Weighted clusters for a compass-type model on the J₁–J₂ kagome lattice, K = (−1, −0.8)

Spins 1/2 with Pauli matrices σ = (X, Y, Z) sit on the infinite J₁–J₂ kagome lattice. Its 2D cell has three sites (A1 to A3), and A2(−1,1) is A2 shifted by (−1,1) cells. Each cell's twelve bonds form two symmetry classes:
class 1, K₁ = −1: x-bonds A1–A2, A1–A2(−1,1); y-bonds A1–A3, A1–A3(0,1); z-bonds A2–A3, A2–A3(1,0) (first neighbours, making a connected net)
class 2, K₂ = −0.8: x-bonds A1–A3(1,0), A1–A3(−1,1); y-bonds A2–A3(0,1), A2–A3(1,−1); z-bonds A1–A2(−1,0), A1–A2(0,1) (second neighbours, making separate nets)
H = Σ K σᵞᵢσᵞⱼ counts each bond once. Here γ is the bond's own axis. Bound the ground-state energy per site, e.

Bounds are rounded outwards (lower ones down, upper ones up). Unless stated otherwise, gaps and percentages come from the printed numbers.

Let k₁, k₂ be the means of ⟨σᵞσᵞ⟩ over each class. Then e = −2k₁ − 1.6 k₂. A symmetry that permutes the bonds' axes permutes X, Y and Z with them, by a rotation that includes time reversal if the permutation is odd. A site's half of its bonds splits by axis into anticommuting sums, with norms (1.8, 1, 0.8) at A1. Their squares add, so e ≥ −√(1.8² + 1² + 0.8²) ≥ −2.2091.

Any state bounds e from above. These repeat a unit along the given cell vectors, perhaps with commuting or disjoint gates on top, so that interval arithmetic can evaluate them on the infinite lattice.
optimized unit | repeated by | e ≤
three unentangled spins | (1,0) (0,1) | −1.2806
three spins with 12 commuting gates exp(−iθSᶻSᶻ), one a bond, in local axes | (1,0) (0,1) | −1.4214
one 15-site cluster | (2,−3) (1,1) | −1.3739
one 15-site cluster joined by three 4-site gates | (2,−3) (1,1) | −1.4155

For Anderson's cluster bound, spread one cell's total couplings, −6 for k₁ and −4.8 for k₂, over the matching terms in a cluster, to make an operator W. Averaged over its symmetry copies, ⟨W⟩ = 3e in the ground state, so e ≥ λ/3 for its lowest eigenvalue λ. The weights can be tuned, and other terms added with weights that cancel over equivalent places, since neither changes that average. These are six of 49 clusters tried with tuned weights, each the best trade-off of bound and simplicity in its size range, except IV, picked as a weaker contrast:
I, a triangle with two of its 13 neighbours: A1, A2, A3(1,0), A3(0,1), A1(1,0)
II, a triangle with four of its 13 neighbours: A1, A2, A3(1,0), A3(0,1), A1(1,0), A2(0,1), A1(1,−1)
III, a triangle with six of its 13 neighbours: A1, A2, A3(1,0), A3(0,1), A1(1,0), A2(0,1), A1(1,−1), A3, A2(−1,1)
IV, a class-1 triangle with six of its twelve neighbours: A1, A2, A3, A1(0,−1), A3(1,0), A2(−1,1), A2(−1,0), A3(0,1), A1(1,−1)
V, a triangle with eight of its 13 neighbours: A1, A2, A3(1,0), A3(0,1), A1(1,0), A2(0,1), A1(1,−1), A3, A2(−1,1), A2(1,0), A2(−1,0)
VI, a class-2 triangle with nine of its 15 neighbours: A1, A2(0,1), A3(1,0), A2, A1(1,0), A3(0,1), A1(1,−1), A2(−1,1), A3(1,1), A3, A1(0,1), A2(1,0)

The table has certified lower bounds on e, with the number of free weights in brackets. The gap is from a row's best bound to the best trial state's energy, relative to that energy's magnitude, 1.4214.
cluster | sites | bonds by class | equal weights | tuned weights | added pair terms | added four-site terms | gap | seconds
I | 5 | 4+4 | −2.0288 | −1.9995 (6) | −1.8605 (21) | −1.7975 (69) | 26% | 0.2
II | 7 | 8+6 | −1.8197 | −1.7831 (12) | −1.6565 (42) | not run | 17% | 0.5
III | 9 | 12+8 | −1.7384 | −1.6909 (18) | −1.5871 (84) | not run | 12% | 4
IV | 9 | 12+6 | −1.7691 | −1.7468 (4) | −1.6409 (12) | not run | 15% | 0.4
V | 11 | 15+10 | −1.7475 | −1.6363 (23) | −1.5573 (129) | not run | 9.6% | 20
VI | 12 | 18+12 | −1.6443 | −1.6096 (3) | −1.5461 (9) | not run | 8.8% | 2
On VI, tuned weights close 16% of the gap from −1.6443 and added pair terms 28%.

Number the sites of VI from 1 to 12. Each row's terms share its weight evenly.
for | terms | equal weight | mean in a ground state of that W | tuned weight
k₁ | 1–4, 1–6, 2–5, 2–6, 3–4, 3–5 | −2 | 0.505 | −2.2
k₁ | 1–8, 2–9, 3–7, 4–10, 5–12, 6–11 | −2 | 0.365 | −1.8
k₁ | 1–10, 2–11, 3–12, 4–7, 5–9, 6–8 | −2 | 0.505 | −2
k₂ | 1–2, 1–3, 2–3, 4–5, 4–6, 5–6 | −2.4 | 0.377 | −3.8
k₂ | 7–10, 7–12, 8–10, 8–11, 9–11, 9–12 | −2.4 | 0.533 | −1
Equal weights let k₁ be 0.365 on 1–8 but 0.505 on the equivalent 1–4. Tuning gives these two terms the weights −0.30 and −0.37, and both means become 0.446 in a mixture of the tuned W's lowest states. With these rounded weights, interval Cholesky factorization proves W ≥ −4.8293, so e ≥ −1.6098. The table's −1.6096 comes from a separate certificate, with the weights tuned to seven decimals.

That optimum still tells apart operators that the lattice makes equivalent. Added terms equalize the sets (a), (b) and (c) in turn, each the best of up to four tried, using five of the six further free weights.
set | added terms | mean just before its turn | weight
(a) | X₁X₆, X₃X₅, Y₂Y₆, Y₃Y₄, Z₁Z₄, Z₂Z₅ | −0.394 | −0.42
(a) | X₃X₇, X₆X₁₁, Y₂Y₉, Y₄Y₁₀, Z₁Z₈, Z₅Z₁₂ | 0.188 | 1.5
(a) | X₁X₁₀, X₅X₉, Y₆Y₈, Y₃Y₁₂, Z₄Z₇, Z₂Z₁₁ | 0.507 | −1.08
(b) | X₂X₆, X₃X₄, Y₁Y₄, Y₂Y₅, Z₁Z₆, Z₃Z₅ | 0.205 | −0.42
(b) | X₂X₉, X₄X₁₀, Y₁Y₈, Y₅Y₁₂, Z₃Z₇, Z₆Z₁₁ | 0.234 | 1.31
(b) | X₆X₈, X₃X₁₂, Y₄Y₇, Y₂Y₁₁, Z₁Z₁₀, Z₅Z₉ | 0.187 | −0.89
(c) | X₂X₃, X₄X₆, Y₁Y₂, Y₄Y₅, Z₁Z₃, Z₅Z₆ | 0.121 | −0.13
(c) | X₈X₁₀, X₉X₁₂, Y₇Y₁₂, Y₈Y₁₁, Z₇Z₁₀, Z₉Z₁₁ | 0.261 | 0.13
The five earlier weights are now −2.53, −0.9, −2.57, −3.84, −0.96. With this rounding, W ≥ −4.6447, so e ≥ −1.5483, a gain of 0.0615. With unrounded weights, the three steps bring 81%, 12% and 7% of the gain. The table's −1.5461 comes from a separate certificate, with all nine free weights tuned to seven decimals.

The best lower bound is the table's entry for VI with added pair terms, whose certificate isn't printed. So −1.5461 ≤ e ≤ −1.4214, which is 0.1408 to 0.2655 below the unentangled state's −1.2806. Diagonalizing 12 sites with periods (2,0) (0,2) gives an uncertified −1.4461.
uncertified mean | optimum of cluster VI | best trial state | difference × coefficient in e
k₁ | 0.3992 | 0.4070 | −0.0156
k₂ | 0.4673 | 0.3797 | 0.1402
The last column adds up to 0.1246, which differs from cluster VI's gap of 0.1247 owing to rounding.

Retuning cluster V, without added terms, at other values of K₂ gives these bounds, beside its uncertified means:
K₂ | e ≥ | k₁ | k₂
−1.4 | −2.2463 | 0.38 | 0.53
−1.2 | −2.0355 | 0.39 | 0.52
−1 | −1.8311 | 0.41 | 0.50
−0.6 | −1.4565 | 0.47 | 0.42
−0.4 | −1.3000 | 0.51 | 0.35
0 | −1.1254 | 0.56 | 0.0001
Used as a trial state at another K₂, the original ground state has energy e + (2k₂)(K₂ + 0.8), which can't be below that row's bound. Since e ≤ −1.4214, K₂ = 0 gives k₂ ≥ (−1.1254 + 1.4214)/1.6 ≥ 0.185 and K₂ = −1.4 gives k₂ ≤ (−2.2463 + 1.4214)/(−1.2) ≤ 0.688.